A rotating quantum dot: 6 electrons (4 up, 2 down) with angular momentum 7 at coupling 1

In the 2D continuum and in oscillator units, 6 electrons (4 up, 2 down) have H = Σ (pᵢ² + rᵢ²)/2 + Σ 1/rᵢⱼ, with 15 pairs. Bound the lowest energy E with total angular momentum 7.

Final and intermediate bounds are rounded outwards (lower ones down, upper ones up), with their coefficients rounded in the safe direction. Gaps come from the printed bounds.

1. No repulsion. Angular momentum 7 takes at least 7 quanta, so E ≥ 7 + 6 = 13.

2. A tangent. 1/r is convex in r², so 1/r ≥ 3/(2d) − r²/(2d³) for any d > 0, which leaves a solvable oscillator. The sum of rᵢⱼ² is the particle number times the sum of squared distances from the centre of mass, so only the relative modes soften, to a frequency Ω. Here Ω² = 1 − 6/d³ and the constant is 22.5/d. The 7 quanta cost 1 each in the centre of mass and Ω < 1 otherwise, so with zero-point motion the oscillators give at least 1 + 12Ω. At and near the optimized d:
d = 2.2: Ω = √(1 − 6/2.2³) ≥ 0.6606 and E ≥ 1 + 12·0.6606 + 22.5/2.2 ≥ 19.154
d = 2.5: Ω = √(1 − 6/2.5³) ≥ 0.7848 and E ≥ 1 + 12·0.7848 + 22.5/2.5 ≥ 19.417
d = 3.1: Ω = √(1 − 6/3.1³) ≥ 0.8936 and E ≥ 1 + 12·0.8936 + 22.5/3.1 ≥ 18.981

3. A determinant. Fill the unit oscillator's orbitals, labelled by right and left circular quanta: (0,0) (1,0) (2,0) (3,0) for spin up; (0,0) (1,0) for spin down. The pair distribution follows from the form factors ⟨a|e^(ik·r)|b⟩, quoted without e^(−x/2), where x = k²/2. Each mode contributes the Laguerre polynomial Lₙ(y) on the diagonal, and the squared modulus (m!/n!)y^(n−m)[Lₘ^(n−m)(y)]² between m < n quanta, with y = x/2. The squared form factors between different orbitals are x/2 for (0,0)(1,0); x²/8 for (0,0)(2,0); x³/48 for (0,0)(3,0); x − x²/2 + x³/16 for (1,0)(2,0); 3x²/8 − x³/8 + x⁴/96 for (1,0)(3,0); 3x/2 − 3x²/2 + x³/2 − x⁴/16 + x⁵/384 for (2,0)(3,0).
The diagonal form factors sum to 6 − 7x/2 + x²/2 − x³/48, whose square is 36 − 42x + 73x²/4 − 15x³/4 + 19x⁴/48 − x⁵/48 + x⁶/2304.
Exchange removes the sum of all squared moduli, 4 + 3x²/2 − x³/2 + 11x⁴/96 − x⁵/96 + x⁶/2304 (spin up) and 2 + x²/4 (spin down).
Halving the rest, Σ⟨e^(ik·rᵢⱼ)⟩ = (15 − 21x + 33x²/4 − 13x³/8 + 9x⁴/64 − x⁵/192)e^(−x). By Fourier transformation, xʲe^(−x) adds to ⟨rˢ⟩ the Gaussian's value times (−s/2)(1 − s/2)…(j − 1 − s/2).
In Σ⟨1/rᵢⱼ⟩ the powers of x count as 1, 1/2, 3/4, 15/8, … times √(π/2), which gives (15 − 21/2 + 99/16 − 195/64 + 945/1024 − 315/2048)·√(π/2) ≤ 10.540.
No particle can lose a quantum, so the centre of mass is in its ground state, and the relative motion has the oscillator energy 7 + 5 = 12, half of it kinetic.

4. The upper bound. Stretching only the relative coordinates by t gives ⟨H⟩ ≤ 1 + 6/t² + 6t² + 10.54/t. At t = 1.2, E ≤ 22.59.

Result: 19.417 ≤ E ≤ 22.59. The gap is 33.1% of the trial energy's rise above step 1, 9.59.

The single tangent and the same determinant at other couplings, with gaps relative to the upper bound's rise above 13:
Coupling 0.2: 14.3503 ≤ 1 + 12·√(1 − 1.2/2.25³) + 4.5/2.25 ≤ E ≤ 1 + 6(1.04² + 1/1.04²) + 2.108/1.04 ≤ 15.0639, a gap of 34.6%
Coupling 0.6: 16.944 ≤ 1 + 12·√(1 − 3.6/2.4³) + 13.5/2.4 ≤ E ≤ 1 + 6(1.12² + 1/1.12²) + 6.324/1.12 ≤ 18.956, a gap of 33.8%
Coupling 1.5: 22.363 ≤ 1 + 12·√(1 − 9/2.6³) + 33.75/2.6 ≤ E ≤ 1 + 6(1.28² + 1/1.28²) + 15.81/1.28 ≤ 26.845, a gap of 32.4%
Coupling 2.5: 27.856 ≤ 1 + 12·√(1 − 15/2.85³) + 56.25/2.85 ≤ E ≤ 1 + 6(1.43² + 1/1.43²) + 26.35/1.43 ≤ 34.631, a gap of 31.3%
Coupling 5: 39.98 ≤ 1 + 12·√(1 − 30/3.33³) + 112.5/3.33 ≤ E ≤ 1 + 6(1.7² + 1/1.7²) + 52.7/1.7 ≤ 51.42, a gap of 29.8%

Second case. 6 electrons (3 up, 3 down) have H = Σ (pᵢ² + rᵢ²)/2 + Σ 1/rᵢⱼ, with 15 pairs.

1. No repulsion. As in the last case.

2. A tangent. As in the last case.

3. A determinant. Fill the unit oscillator's orbitals, labelled by right and left circular quanta: (0,0) (1,0) (2,0) for spin up; (0,0) (1,0) (3,0) for spin down. The squared form factors between different orbitals are x/2 for (0,0)(1,0); x²/8 for (0,0)(2,0); x − x²/2 + x³/16 for (1,0)(2,0); x³/48 for (0,0)(3,0); 3x²/8 − x³/8 + x⁴/96 for (1,0)(3,0).
The diagonal form factors sum to 6 − 7x/2 + x²/2 − x³/48, whose square is 36 − 42x + 73x²/4 − 15x³/4 + 19x⁴/48 − x⁵/48 + x⁶/2304.
Exchange removes the sum of all squared moduli, 3 + 3x²/4 − x³/8 + x⁴/64 (spin up) and 3 − 3x + 4x² − 11x³/8 + 43x⁴/192 − x⁵/64 + x⁶/2304 (spin down).
Halving the rest, Σ⟨e^(ik·rᵢⱼ)⟩ = (15 − 39x/2 + 27x²/4 − 9x³/8 + 5x⁴/64 − x⁵/384)e^(−x).
In Σ⟨1/rᵢⱼ⟩ the powers of x count as 1, 1/2, 3/4, 15/8, … times √(π/2), which gives (15 − 39/4 + 81/16 − 135/64 + 525/1024 − 315/4096)·√(π/2) ≤ 10.828.
Its centre of mass isn't in the ground state, so the determinant is kept whole, with the oscillator energy 13, half of it kinetic.

4. The upper bound. Stretching that state by t gives ⟨H⟩ ≤ 13/(2t²) + 13t²/2 + 10.828/t. At t = 1.19, E ≤ 22.894.

Result: 19.417 ≤ E ≤ 22.894. The gap is 35.1% of the trial energy's rise above step 1, 9.894.

The single tangent and the same determinant at other couplings, with gaps relative to the upper bound's rise above 13:
Coupling 0.2: 14.3503 ≤ 1 + 12·√(1 − 1.2/2.25³) + 4.5/2.25 ≤ E ≤ (13/2)(1.04² + 1/1.04²) + 2.1656/1.04 ≤ 15.1224, a gap of 36.4%
Coupling 0.6: 16.944 ≤ 1 + 12·√(1 − 3.6/2.4³) + 13.5/2.4 ≤ E ≤ (13/2)(1.12² + 1/1.12²) + 6.4968/1.12 ≤ 19.137, a gap of 35.7%
Coupling 1.5: 22.363 ≤ 1 + 12·√(1 − 9/2.6³) + 33.75/2.6 ≤ E ≤ (13/2)(1.27² + 1/1.27²) + 16.242/1.27 ≤ 27.303, a gap of 34.5%
Coupling 2.5: 27.856 ≤ 1 + 12·√(1 − 15/2.85³) + 56.25/2.85 ≤ E ≤ (13/2)(1.4² + 1/1.4²) + 27.07/1.4 ≤ 35.393, a gap of 33.7%
Coupling 5: 39.98 ≤ 1 + 12·√(1 − 30/3.33³) + 112.5/3.33 ≤ E ≤ (13/2)(1.7² + 1/1.7²) + 54.14/1.7 ≤ 52.89, a gap of 32.4%

Those upper bounds use this case's own determinant. H doesn't involve spin, so every level of the more polarized first case also occurs here, and its upper bounds carry over. At coupling 1 that improves 22.894 to E ≤ 22.59.